Be³⁺ in a spherical cavity with a harmonic potential: Temple and Lehmann bounds

In atomic units, H = −½∇² − 4/r + 8r² acts in the 3D continuum region r < 0.5, with ψ = 0 at r = 0.5. Enclose E, the lowest level with ℓ = 2. Levels are counted within that sector.

Bounds, including intermediate ones, are rounded outwards (lower ones down, upper ones up). Gaps and percentages come from the printed numbers.

If E < ρ ≤ E₂, the second level, then (H − E)(H − ρ) ≥ 0. That gives Temple's E ≥ ⟨H⟩ − variance/(ρ − ⟨H⟩) whenever ⟨H⟩ < ρ. The term 8r² is at least 0. Removing the wall at r = 0.5 lowers every level, to the Coulomb level n = 2 + 2 = 4, so E₂ ≥ −4²/(2·4²) = −0.5000. A share 0.073 of the kinetic energy holds −4/r above its level n = 3, −(8/9)/0.073. The other 0.927 sees the empty cavity, whose second level exceeds 165.4, so E₂ ≥ 0.927·165.4 − (8/9)/0.073 ≥ 141.1. The tangent 4/r ≤ (19/32)/r² + 128/19 turns the empty cavity's Bessel order 5/2 into 9/4. That function's second positive zero exceeds 8.757, so E₂ ≥ 8.757²/0.5 − 128/19 ≥ 146.6. Rounding down, take ρ = 146.

Put r = ½x and write the radial function as r² f(x). On 0 < x < 1,
  Hf = [−2x f″ − 12f′ − (8 − 2x³)f]/x.
The measure is x⁶ dx, and f needs f(1) = 0. The first three basis functions are
  f₁ = 1 − x,  Hf₁ = 4/x + 8 + 2x² − 2x³
  f₂ = x − x²,  Hf₂ = −12/x + 20 + 8x + 2x³ − 2x⁴
  f₃ = x² − x³,  Hf₃ = −28 + 40x + 8x² + 2x⁴ − 2x⁵
i, j | ⟨fᵢ, fⱼ⟩ | ⟨fᵢ, Hfⱼ⟩ | ⟨Hfᵢ, Hfⱼ⟩
1, 1 | 1/252 | 839/3465 | 212540/9009
1, 2 | 1/360 | 643/3465 | 355202/15015
2, 2 | 1/495 | 2323/15015 | 1174084/45045
1, 3 | 1/495 | 1889/12870 | 213736/9009
2, 3 | 1/660 | 5861/45045 | 1654727/60060
3, 3 | 1/858 | 5162/45045 | 15403681/510510

Alone, f₁ has ⟨H⟩ = 3356/55 ≈ 61.02 and variance 2222. Subtracting 2222/84.98 ≈ 26.15 gives E ≥ 34.8.
The 2×2 secular equation ε² − 240.016ε + 10062.6 ≈ 0 has roots 54.135 and 185.89 (rounded up), so E ≤ 54.135. Lehmann's vector, which maximizes the Temple bound, is near
  f = 13f₁ − 10f₂ = 13 − 23x + 10x²,
  Hf = 172/x − 96 − 80x + 26x² − 46x³ + 20x⁴,
with ⟨H⟩ = 489124/9035 ≈ 54.13658 and variance 12.915. Subtracting 12.915/91.863 ≈ 0.14059 gives E ≥ 53.995.
The 3×3 secular equation ε³ − 599.912ε² + 89109.9ε − 3.22400e6 ≈ 0 has roots 54.120, 150.83 and 394.97 (rounded up), so E ≤ 54.120. Lehmann's vector is near
  f = 11f₁ − 6f₂ − 2f₃ = 11 − 17x + 4x² + 2x³,
  Hf = 116/x + 24 − 128x + 6x² − 34x³ + 8x⁴ + 4x⁵,
with ⟨H⟩ = 1350596/24929 ≈ 54.178 and variance 16.12. Subtracting 16.12/91.82 ≈ 0.176 gives E ≥ 54.002.

More polynomials close the gap, which is given relative to Δ = E₂ − E ≈ 95.7:
functions | Ritz upper | Temple with Ritz's vector | Lehmann lower | gap/Δ | seconds
1 | 62 | 34 | 34 | 0.29 | 0.001
2 | 54.14 | 53.97 | 53.99 | 0.0016 | 0.002
3 | 54.12 | 53.83 | 54.00 | 0.0013 | 0.003
4 | 54.09230 | 54.09108 | 54.09191 | 4.1e-6 | 0.005
6 | 54.0922568 | 54.0922533 | 54.0922556 | 1.3e-8 | 0.007

The lower bound that each floor gives, with three functions (the last is min Hψ/ψ for a polynomial with one node):
floor | ρ | Lehmann
free atom | −0.5 | no bound
shared kinetic energy | 141.1 | 53.994
inverse-square tangent | 146.6 | 54.004
local energy | 149.7 | 54.010
At ρ = 146, raising the lower bound from 54.00 to 54.0922556 closes 77% of the 3-function gap.

The sector's lowest level of H + gr² is concave in g, with slope ⟨r²⟩. Local-energy bounds put it above 55.1538 at g = 10, above 53.0267 at g = −10 and below 54.0923 at g = 0. The two chords give 0.10615 ≤ ⟨r²⟩ ≤ 0.10656.